A Landau-level droplet of seven spin-polarized fermions at L = 67 with V₁, V₃ and V₅ repulsion: bounds from smaller clusters

Seven spin-polarized fermions in the plane are restricted to one Landau level, with orbitals of angular momentum 0, 1, 2, … and total angular momentum L = 67, which leaves 12,241 states. A pair of relative angular momentum m (odd) has the energy V_m = 1 at m = 1, 0.5 at m = 3, 0.25 at m = 5 and 0 beyond. Bound the least interaction energy E.

Bounds are rounded outwards (lower ones down, upper ones up), the certificate's constant down, and the first term of each S(x) up. Gaps come from the printed numbers.

The energy is Σ V_m n_m, where n_m ≥ 0 is the mean number of pairs with that m, so conditions on the n_m bound it from below. The m of the 21 pairs sum to 7/2 times the part of L that isn't in the centre of mass, so Σ m n_m ≤ 7·67/2 = 234.5, a mean m ≤ 67/6. That allows n₇ = 21, so it gives only E ≥ 0.

The guiding-centre structure factor at wave number √x is a mean square. Averaged over directions, that says S(x) = 3.5 exp(x/2) + Σ n_m L_m(x) ≥ 0, with Laguerre's L_m. With the first term rounded up, that optimum has S(0.5) ≈ 4.5 + 21·(−0.518) ≈ −6.4. Imposing it at 19 points up to x = 5 gives 1.21, at n₁ ≈ 0.331, n₃ ≈ 1.77, n₇ ≈ 12.87 and n₂₃ ≈ 6.03 (rounded afterwards). The rounded certificate is V_m ≥ 0.5758 − 0.0325 m + 0.759 L_m(0.4) + 0.00217 L_m(0.7) for m = 1, 3, …, 67, so E ≥ 21·0.5758 − 0.0325·234.5 − 0.759·4.28 − 0.00217·4.97 ≥ 1.21.

Clusters give another bound. Let e_k(M) be the least energy of k particles with angular momentum M. Any k of the seven have the same energy per pair as the whole, and a mean internal M ≤ 67(k − 1)/6, so the lower convex hull of e_k over all M ≤ 67 bounds that energy. Only M near the mean are listed, but the hull also takes in the others, bounded by diagonalization or by the hull for k − 1.
k = 3, mean M ≤ 67/3: the bound on e₃(21) is already 0, so there is no gain.
k = 4, mean M ≤ 67/2: for M = 29 to 38, e₄ ≥ 0.5011, 0.258, 0.258, 0.258, 0.258, 0.1046, 0.1046, 0.1018, 0.1018, 0.0279. The hull rests on M = 30 and 34, so E ≥ (21/6)·[(1/8)·0.258 + (7/8)·0.1046] ≥ 0.43.

From above, the best single configuration, in the orbitals 0, 2, 11, 12, 13, 14, 15, has n₁, n₃, …, n₁₅ ≈ 1.83, 2.39, 2.60, 3.33, 1.90, 1.70, 1.37, 0.70 and, from all its unrounded n_m, E ≤ 3.68. Diagonalization gives 0.69, 2.75, 2.74, 3.65, 2.18, 1.32, 1.16, 1.14 and E ≤ 2.75.
bound | largest matrix | E ≥ | gap/2.75 | time
pairs | 1 | 0.00 | 100% | –
pairs and S(x) | 1 | 1.21 | 56% | 0.2 s
k = 3 | 61 | 0.00 | 100% | 30 ms
k = 4 | 441 | 0.43 | 84% | 0.2 s

For L = 64 to 69, the best of these methods, rerun at each L, put E in [1.55, 2.97], [1.44, 2.90], [1.32, 2.77], [1.21, 2.75], [1.10, 2.59], [0.98, 2.42].